Barta bounds for the even (1,0) level of charges 2 and 1 in a plane at R = 1.5

An electron in ℝ² has H = −½Δ − 2/r_A − 1/r_B in atomic units, with A and B fixed 1.5 apart. With ξ = (r_A+r_B)/1.5 and η = (r_B−r_A)/1.5, the even (1,0) state is f(ξ)g(η), where f has one node and g has no node. We enclose its energy E without any integral.

Bounds are rounded outwards (lower ones down, upper ones up). Gaps come from the printed bounds.

For E = −(8/9)p², 2r_Ar_B(H−E) acts on fg as the sum of
X = −(ξ²−1)∂² − ξ∂ + p²(ξ²−1) − 4.5ξ and Y = −(1−η²)∂² + η∂ + p²(1−η²) − 1.5η.
X's second eigenvalue α and Y's lowest β grow with p and cancel at this level, so α + β ≥ 0 at some p proves E ≥ −(8/9)p². Barta's inequality, applied between the nodes, keeps them within the ranges of Xf/f and Yg/g for trial functions with the right numbers of nodes. These ratios have poles unless Xf and Yg vanish at the nodes.

From below, take p = 1.205, t = (ξ−1)/(ξ+1) in [0,1), and f = (ξ+1)^(1.37) e^(−1.205ξ)h(t). Then Xf/f has the term (2.41×1.87 − 4.5)ξ ≥ 0.0067, and the rest is −3.9867 − 1.1919t − [t(1−t)²h″ + (0.5 − 4.08t − 1.24t²)h′]/h. Put h = (t−0.118)exp(∫v dt) with v ≈ −0.0070, which makes Xf vanish at 0.118. That makes the rest
0.2541 − 0.0072t + 0.0055t² − (5×10⁻⁵)t³,
whose turning and end values are 0.2541 at t = 0, 0.2517 at 0.67 and 0.2523 at 1. Adding the ξ term's 0.0067, α ≥ 0.258.
Put g = exp(∫v dη) with v = 1.3 − 0.04η. Then Yg/g = 1.4520 − 1.5η − 1.4520η² − (1−η²)(1.65 − 0.104η + 0.0016η²) + η(1.3 − 0.04η)
= −0.1980 − 0.096η + 0.1564η² − 0.104η³ + 0.0016η⁴,
which runs from 0.1600 at η = −1 to −0.2400 at 1. So β ≥ −0.240, α + β ≥ 0.018, and E ≥ −(8/9)(1.205)² ≥ −1.2907. Here and below, coefficients are shown rounded, but each step and value uses the exact ones.

From above, take p = 1.19, and f = (ξ+1)^(1.39) e^(−1.19ξ)h(t). Then Xf/f has the term (2.38×1.89 − 4.5)ξ ≤ −0.0018, and the rest is −4.0032 − 1.2371t − [t(1−t)²h″ + (0.5 − 3.98t − 1.28t²)h′]/h. Put h = (t−0.121)exp(∫v dt) with v ≈ 0.0017, which makes Xf vanish at 0.121. That makes the rest
0.1282 + 0.0562t − 0.0012t² − (3×10⁻⁶)t³,
which runs from 0.1282 at t = 0 to 0.1831 at 1. Adding the ξ term's −0.0018, α ≤ 0.182.
Put g = exp(∫v dη) with v = 1.49 − 0.2η. Then Yg/g = 1.4161 − 1.5η − 1.4161η² − (1−η²)(2.0201 − 0.596η + 0.04η²) + η(1.49 − 0.2η)
= −0.604 + 0.586η + 0.364η² − 0.596η³ + 0.04η⁴,
whose turning and end values are −0.1900 at η = −1, −0.7410 at −0.40, −0.1880 at 0.86 and −0.2100 at 1. So β ≤ −0.188, α + β ≤ −0.006, and E ≤ −(8/9)(1.19)² ≤ −1.258.

At p = 1.205, α's floor 0.258 becomes −1.03 with the node 0.118 at 0.108 and −0.19 with the node 0.118 at 0.128. At p = 1.205, β's floor −0.240 becomes −1.54 without the coefficient 1.3 and −0.280 without the coefficient −0.04. Without (ξ+1)^(1.37), Xf/f would fall like −3.295ξ and give no bound.

Tuning p, the nodes and the polynomials in the two exponents, of the listed degrees in t and η, gives these bounds on E. It starts from a fit to the finite-difference results below. The slack is how far the floors lie under α and β at the true p.
degrees | lower | upper | gap/(−E) | slack under α, β | time
1, 0 | −1.65 | −0.89 | 59% | 0.0002, 1 | 70 ms
1, 1 | −1.286 | −1.224 | 4.8% | 0.0002, 0.01 | 70 ms
2, 2 | −1.283 | −1.270 | 1.0% | 4×10⁻⁶, 0.005 | 90 ms
2, 3 | −1.2821 | −1.2790 | 0.24% | 4×10⁻⁶, 0.002 | 0.1 s
3, 4 | −1.28173 | −1.28086 | 0.068% | <10⁻⁶, 0.001 | 0.1 s
4, 6 | −1.281519 | −1.281424 | 0.0074% | <10⁻⁶, 0.0002 | 0.1 s
5, 8 | −1.281483 | −1.281471 | 0.00094% | <10⁻⁶, 2×10⁻⁵ | 0.2 s

Finite differences, uncertified, give E ≈ −1.28148 and α = −β ≈ 0.2297, with f vanishing at t ≈ 0.119. At degree 2, the best Yg/g touches its floor at 0.48 (weight 0.40) and 1.00 (weight 0.60), the weights being the Lagrange multipliers of the search for the highest floor. As a distribution these have ⟨η⟩ = 0.79 and ⟨η²⟩ = 0.69, against the true 0.78 and 0.70.